Which solvable potential comes closest to a Woods–Saxon well?

In the continuum in three dimensions, H = −21∇² + V(r), in MeV and fm, with V(r) = −50/(1 + e^((r − 7)/0.5)). With n radial nodes, bound the levels (n = 0, ℓ = 0), (n = 1, ℓ = 0), (n = 0, ℓ = 2) and (n = 1, ℓ = 1) by pointwise comparison with solvable potentials. Errors, in brackets, are relative to the binding energy.

Bounds are rounded outwards (lower ones down, upper ones up). Errors and the gap come from the printed numbers.

Let U be V plus the centrifugal term. If U − W ≥ c everywhere, min–max puts each level above c plus W's level, and U − W ≤ c puts it below. Each c is proved in interval arithmetic, for rounded parameters. Only some of the forms tried are listed. On each side the last is the best, leaving aside any that barely improves on a simpler one. Errors are measured from the middle of the node count's interval.

For n = 0, ℓ = 0, U = −50/(1 + e^((r − 7)/0.5)), and a validated node count gives −45.664 < E < −45.663.
- The Coulomb form, W = 21[s(s − 1)/r² − b/r], has the level 21[−b²/(2n + 2s)²]. With s = 1 and b = 0.459: W = −9.639/r and U − W ≥ −47.54, tightest at r ≈ 4.4. Adding 21[−(0.459/2)²] ≈ −1.11 gives E ≥ −48.7 (6.6%).
- The Pöschl–Teller form, W = 21[α²s(s − 1)/sinh²(αr) − α²b(b + 1) sech²(αr)], has the level 21[−α²(b − s − 2n)²] if b > s + 2n. With α = 0.045, s = 1 and b = 34.3: W = −51.48884475 sech²(0.045r) and U − W ≥ −0.26, tightest at r ≈ 4.7. Adding 21[−(0.045·33.3)²] ≈ −47.16 gives E ≥ −47.5 (4.0%).
- From below, the search found no gain from moving s away from 1 in the Coulomb form.
- The oscillator form, W = 21[s(s − 1)/r² + b²r²], has the level 21[b(4n + 2s + 1)]. With s = 1 and b = 0.181: W = 0.687981r² and U − W ≤ −49.98, tightest at r ≈ 0 and 8.0. Adding 21[0.181·3] ≈ 11.40 gives E ≤ −38.5 (16%).
- Pseudoharmonic, with s = 1.73 and b = 0.199: W = 26.5209/r² + 0.831621r² and U − W ≤ −59.38, tightest at r ≈ 2.4 and 7.9. Adding 21[0.199·4.46] ≈ 18.64 gives E ≤ −40.7 (11%).
- The trigonometric Rosen–Morse form, W = 21[s(s − 1)α²/sin²(αr) − bα cot(αr)], has the level 21[−b²/(2n + 2s)² + α²(n + s)²] inside a wall at π/α. With α = 0.45, s = 1.18 and b = 0.0876: W = 0.903231/sin²(0.45r) − 0.82782 cot(0.45r) and U − W ≤ −50.704, tightest at r ≈ 2.6 and 5.9. Adding 21[0.531² − (0.0876/2.36)²] ≈ 5.892 gives E ≤ −44.81 (1.9%).
The gap is 5.9%. This is how far the two best curves lie from U:
r | 1 | 2.1 | 3.5 | 5 | 6.2
probability inside r | 2% | 15% | 50% | 86% | 98%
Pöschl–Teller, below | 1.65 | 1.29 | 0.54 | 0.13 | 6.34
trigonometric Rosen–Morse, above | 2.36 | 0.07 | 0.16 | 0.56 | 0.77

For n = 1, ℓ = 0, U = −50/(1 + e^((r − 7)/0.5)), and a validated node count gives −33.85 < E < −33.84.
- Coulomb, with s = 1 and b = 1.64: W = −34.44/r and U − W ≥ −42.24, tightest at r ≈ 4.9. Adding 21[−(1.64/4)²] ≈ −3.53 gives E ≥ −45.8 (35%).
- Pöschl–Teller, with α = 0.08, s = 1 and b = 20.2: W = −57.555456 sech²(0.08r) and U − W ≥ −0.06, tightest at r ≈ 5.3 and ∞. Adding 21[−(0.08·17.2)²] ≈ −39.76 gives E ≥ −39.9 (18%).
- Oscillator, with s = 1 and b = 0.181: W = 0.687981r² and U − W ≤ −49.98, tightest at r ≈ 0 and 8.0. Adding 21[0.181·7] ≈ 26.61 gives E ≤ −23.3 (31%).
- Pseudoharmonic, with s = 1.24 and b = 0.19: W = 6.2496/r² + 0.7581r² and U − W ≤ −54.35, tightest at r ≈ 1.7 and 7.9. Adding 21[0.19·7.48] ≈ 29.85 gives E ≤ −24.5 (28%).
- Trigonometric Rosen–Morse, with α = 0.43, s = 1.2 and b = 0.225: W = 0.931896/sin²(0.43r) − 2.03175 cot(0.43r) and U − W ≤ −49.78, tightest at r ≈ 1.7 and 6.3. Adding 21[0.946² − (0.225/4.4)²] ≈ 18.74 gives E ≤ −31.0 (8.4%).

For n = 0, ℓ = 2, U = −50/(1 + e^((r − 7)/0.5)) + 126/r², and a validated node count gives −35.99 < E < −35.98.
- Coulomb, with s = 3 and b = 3.46: W = 126/r² − 72.66/r and U − W ≥ −34.7, tightest at r ≈ 5.2. Adding 21[−(3.46/6)²] ≈ −6.98 gives E ≥ −41.7 (16%).
- Pöschl–Teller, with α = 0.081, s = 3 and b = 19.9: W = 0.826686/sinh²(0.081r) − 57.30449571 sech²(0.081r) and U − W ≥ −0.21, tightest at r ≈ 5.3 and ∞. Adding 21[−(0.081·16.9)²] ≈ −39.35 gives E ≥ −39.6 (10%).
- The Morse form, W = 21[α²b²(e^(−2α(r − s)) − 2e^(−α(r − s)))], has the level 21[−α²(b − n − ½)²] if b > n + ½, on the whole line, which only lowers it. With α = 0.21, s = 4.66 and b = 6.94: W = 44.60430996[e^(−0.42(r − 4.66)) − 2e^(−0.21(r − 4.66))] and U − W ≥ −0.05, tightest at r ≈ 2.4, 5.4 and ∞. Adding 21[−(0.21·6.44)²] ≈ −38.41 gives E ≥ −38.5 (7.0%).
- Kratzer, with s = 15.1 and b = 93.4: W = 4471.11/r² − 1961.4/r and U − W ≤ 171.65, tightest at r ≈ 4.5 and 7.8. Adding 21[−(93.4/30.2)²] ≈ −200.86 gives E ≤ −29.2 (19%).
- Pseudoharmonic, with s = 5.62 and b = 0.255: W = 545.2524/r² + 1.365525r² and U − W ≤ −97.66, tightest at r ≈ 4.2 and 7.6. Adding 21[0.255·12.24] ≈ 65.55 gives E ≤ −32.1 (11%).
- Trigonometric Rosen–Morse, with α = 0.33, s = 3.86 and b = 0.0476: W = 25.24646124/sin²(0.33r) − 0.329868 cot(0.33r) and U − W ≤ −68.72, tightest at r ≈ 4.2 and 6.9. Adding 21[1.2738² − (0.0476/7.72)²] ≈ 34.07 gives E ≤ −34.6 (3.8%).

For n = 1, ℓ = 1, U = −50/(1 + e^((r − 7)/0.5)) + 42/r², and a validated node count gives −26.44 < E < −26.43.
- Coulomb, with s = 2 and b = 3.45: W = 42/r² − 72.45/r and U − W ≥ −34.74, tightest at r ≈ 5.2. Adding 21[−(3.45/6)²] ≈ −6.94 gives E ≥ −41.7 (58%).
- Pöschl–Teller, with α = 0.098, s = 2 and b = 17.1: W = 0.403368/sinh²(0.098r) − 62.42321484 sech²(0.098r) and U − W ≥ −0.21, tightest at r ≈ 5.5 and ∞. Adding 21[−(0.098·13.1)²] ≈ −34.61 gives E ≥ −34.9 (32%).
- Morse, with α = 0.23, s = 3.64 and b = 6.89: W = 52.73675589[e^(−0.46(r − 3.64)) − 2e^(−0.23(r − 3.64))] and U − W ≥ −0.03, tightest at r ≈ 1.5, 5.7 and ∞. Adding 21[−(0.23·5.39)²] ≈ −32.274 gives E ≥ −32.4 (23%).
- Oscillator, with s = 2 and b = 0.181: W = 42/r² + 0.687981r² and U − W ≤ −49.98, tightest at r ≈ 0 and 8.0. Adding 21[0.181·9] ≈ 34.21 gives E ≤ −15.7 (41%).
- Pseudoharmonic, with s = 2.64 and b = 0.206: W = 90.9216/r² + 0.891156r² and U − W ≤ −63.19, tightest at r ≈ 2.7 and 7.8. Adding 21[0.206·10.28] ≈ 44.47 gives E ≤ −18.7 (29%).
- Trigonometric Rosen–Morse, with α = 0.38, s = 2.08 and b = 0.0368: W = 6.81198336/sin²(0.38r) − 0.293664 cot(0.38r) and U − W ≤ −53.35, tightest at r ≈ 2.6 and 6.6. Adding 21[1.1704² − (0.0368/6.16)²] ≈ 28.77 gives E ≤ −24.5 (7.3%).

By these comparisons, the step from (n = 0, ℓ = 2) up to (n = 1, ℓ = 0) is between −6 and 8, which leaves their order open.